Two-sided bounds on the ionization energies of cis-HNSO

HNSO is a chain H–N–S–O with dihedral angle τ (0° is cis), with z pointing from N to S and H in the yz plane on the +y side. It has N–H = 1.03 Å, N–S = 1.54 Å, O–S = 1.48 Å, ∠HNS = 115°, ∠OSN = 120° and τ = 0°. Ĥ is the Coulomb Hamiltonian of 18 electrons (14 more are frozen) in 11 orbitals: 7a′² 8a′² 9a′² 10a′² 11a′² 2a″² 12a′² 13a′² 3a″² of Hartree–Fock (RHF) in cc-pVDZ, and the lowest 2 of the 4 virtual combinations closest to the STO-3G space. Its rounded integrals define a finite-basis problem, not the continuum one. Energies are in eV, with totals counted from E(RHF) = −527.336 Eh. The Fock levels are 7a′ −38.43 (61% on O), 8a′ −33.36 (54% on N), 9a′ −23.51 (37% on S), 10a′ −18.71 (43% on O), 11a′ −16.98, 2a″ −16.37 (47% on S), 12a′ −13.46 (58% on N), 13a′ −12.50 (58% on O), 3a″ −11.72 (52% on N), 4a″ 2.67 (49% on S) and 14a′ 11.48 (50% on S). Percentages are uncertified weights of orbitals on atoms and, below, of vectors in excitations i → a of the RHF determinant (only the largest are listed).

ψ is the lowest of 642 ¹A′ states (in Cs). Bound the vertical ionization energies I₁ ≤ I₂ ≤ …, counted within each symmetry, to ²A″ and ²A′ states of HNSO⁺ in the same orbitals, with trial spaces of up to n + 1 holes and n particles (1h, 2h1p, …) and sharp floors under higher levels. Bounds are rounded outwards. Widths are taken from the printed bounds; other table entries, intermediate steps and diagnostics use unrounded values.

As exceptions, the intervals for I + ε and comparisons between bounds come from the printed numbers. In the tables, the Ritz value θ₁ is an upper bound, and so is rounded up.

A converged Temple bound fixes ψ's energy at −2.1257. Counted from there, Ritz values θ_j are upper bounds on I_j. Let W be the Gram matrix of their residuals, with W₁₁ = σ₁². Let β_m be level m + 1, rounded down after an untimed diagonalization and proved by a Cholesky factorization, so that I_(m+1) ≥ β_m. If θ_m < β_m, the eigenvalues of the m×m matrix θ_j δ_jk − W_jk/√((β_m − θ_j)(β_m − θ_k)) are lower bounds on I₁ to I_m (Lehmann; Temple for m = 1).

²A″ has 2685 states, beginning with 88% 3a″ hole, 65% 2a″ hole, 47% 13a′² → 4a″ and 79% 12a′ 13a′ → 4a″, and β₁ = 14.19, β₂ = 16.05 and β₃ = 16.68. The bare 3a″ hole has θ = 11.724 + 2.126, and 39% of its variance is from 2h1p terms; its largest part is 15% 2a″ 3a″ → 4a″. At 3h2p, θ₁ = 11.136, θ₂ = 14.357, W₁₁ = 5.644, W₂₂ = 8.675 and |W₁₂| = 0.02312. Temple gives I₁ ≥ 11.136 − 5.644/(14.19 − 11.136) ≈ 9.28. For m = 2 the diagonal is 11.136 − 5.644/4.914 = 9.99 and 14.357 − 8.675/1.693 = 9.23, and the coupling 0.02312/√(4.914×1.693) = 0.00802, so I₁ ≥ 9.23 and I₂ ≥ 9.98.
space | size | ms | θ₁ | σ₁ | I₁ ≥ (m = 1) | I₁ ≥ (m = 2) | I₁ ≥ (m = 3) | I₂ without β₁
1h | 2 | 23 | 13.86 | 9.40 | −246 | – | – | ≤ 18.50
2h1p | 83 | 35 | 12.47 | 7.45 | −19.72 | −366 | – | [−2.66, 15.90]
3h2p | 605 | 88 | 11.14 | 2.38 | 9.28 | 9.23 | −122 | [10.11, 14.36]
4h3p | 1775 | 1500 | 11.07 | 1.20 | 10.60 | 10.77 | 10.80 | [13.23, 14.23]
At 4h3p, m = 3 is 1.7 times as tight as Temple. At 3h2p, m = 3 is 72 times looser than Temple.

²A′ has 2760 states, beginning with 85% 13a′ hole, 83% 12a′ hole, 70% 11a′ hole and 77% 13a′ 3a″ → 4a″, and β₁ = 11.98, β₂ = 14.63 and β₃ = 15.55. The bare 13a′ hole has θ = 12.502 + 2.126, and 41% of its variance is from 2h1p terms; its largest part is 9.3% 13a′ 3a″² → 4a″². At 4h3p, Temple gives I₁ ≥ 11.013 − 1.441²/(11.98 − 11.013) ≈ 8.86.
space | size | ms | θ₁ | σ₁ | I₁ ≥ (m = 1) | I₁ ≥ (m = 2) | I₁ ≥ (m = 3) | I₂ without β₁ | I₃ without β₂
1h | 7 | 36 | 14.63 | 11.0 | – | – | – | ≤ 15.59 | ≤ 19.11
2h1p | 88 | 35 | 12.63 | 7.54 | – | −50.17 | – | [−15.78, 13.66] | ≤ 16.57
3h2p | 610 | 87 | 11.16 | 3.09 | −0.38 | 8.13 | 3.03 | [8.88, 12.15] | [9.54, 14.81]
4h3p | 1780 | 1900 | 11.02 | 1.44 | 8.86 | 10.43 | 10.55 | [11.49, 12.01] | [12.04, 14.67]
At 4h3p, m = 3 is 4.6 times as tight as Temple.

The best bounds, including those from β, compare with Koopmans' theorem (ε is the Fock level, as rounded) as follows, for the distinct tabulated levels enclosed to within 2 eV:
state | largest part | I | width/I | Koopmans' −ε | I + ε
1 ²A′ | 85% 13a′ hole | [10.55, 11.02] | 4.4% | 12.50 | [−1.95, −1.48]
1 ²A″ | 88% 3a″ hole | [10.80, 11.07] | 2.5% | 11.72 | [−0.92, −0.65]
2 ²A′ | 83% 12a′ hole | [11.98, 12.01] | 0.25% | 13.46 | [−1.48, −1.45]
2 ²A″ | 65% 2a″ hole | [14.19, 14.23] | 0.28% | 16.37 | [−2.18, −2.14]
3 ²A′ | 70% 11a′ hole | [14.63, 14.67] | 0.27% | 16.98 | [−2.35, −2.31]

The order of 1 ²A′ and 1 ²A″ is not decided.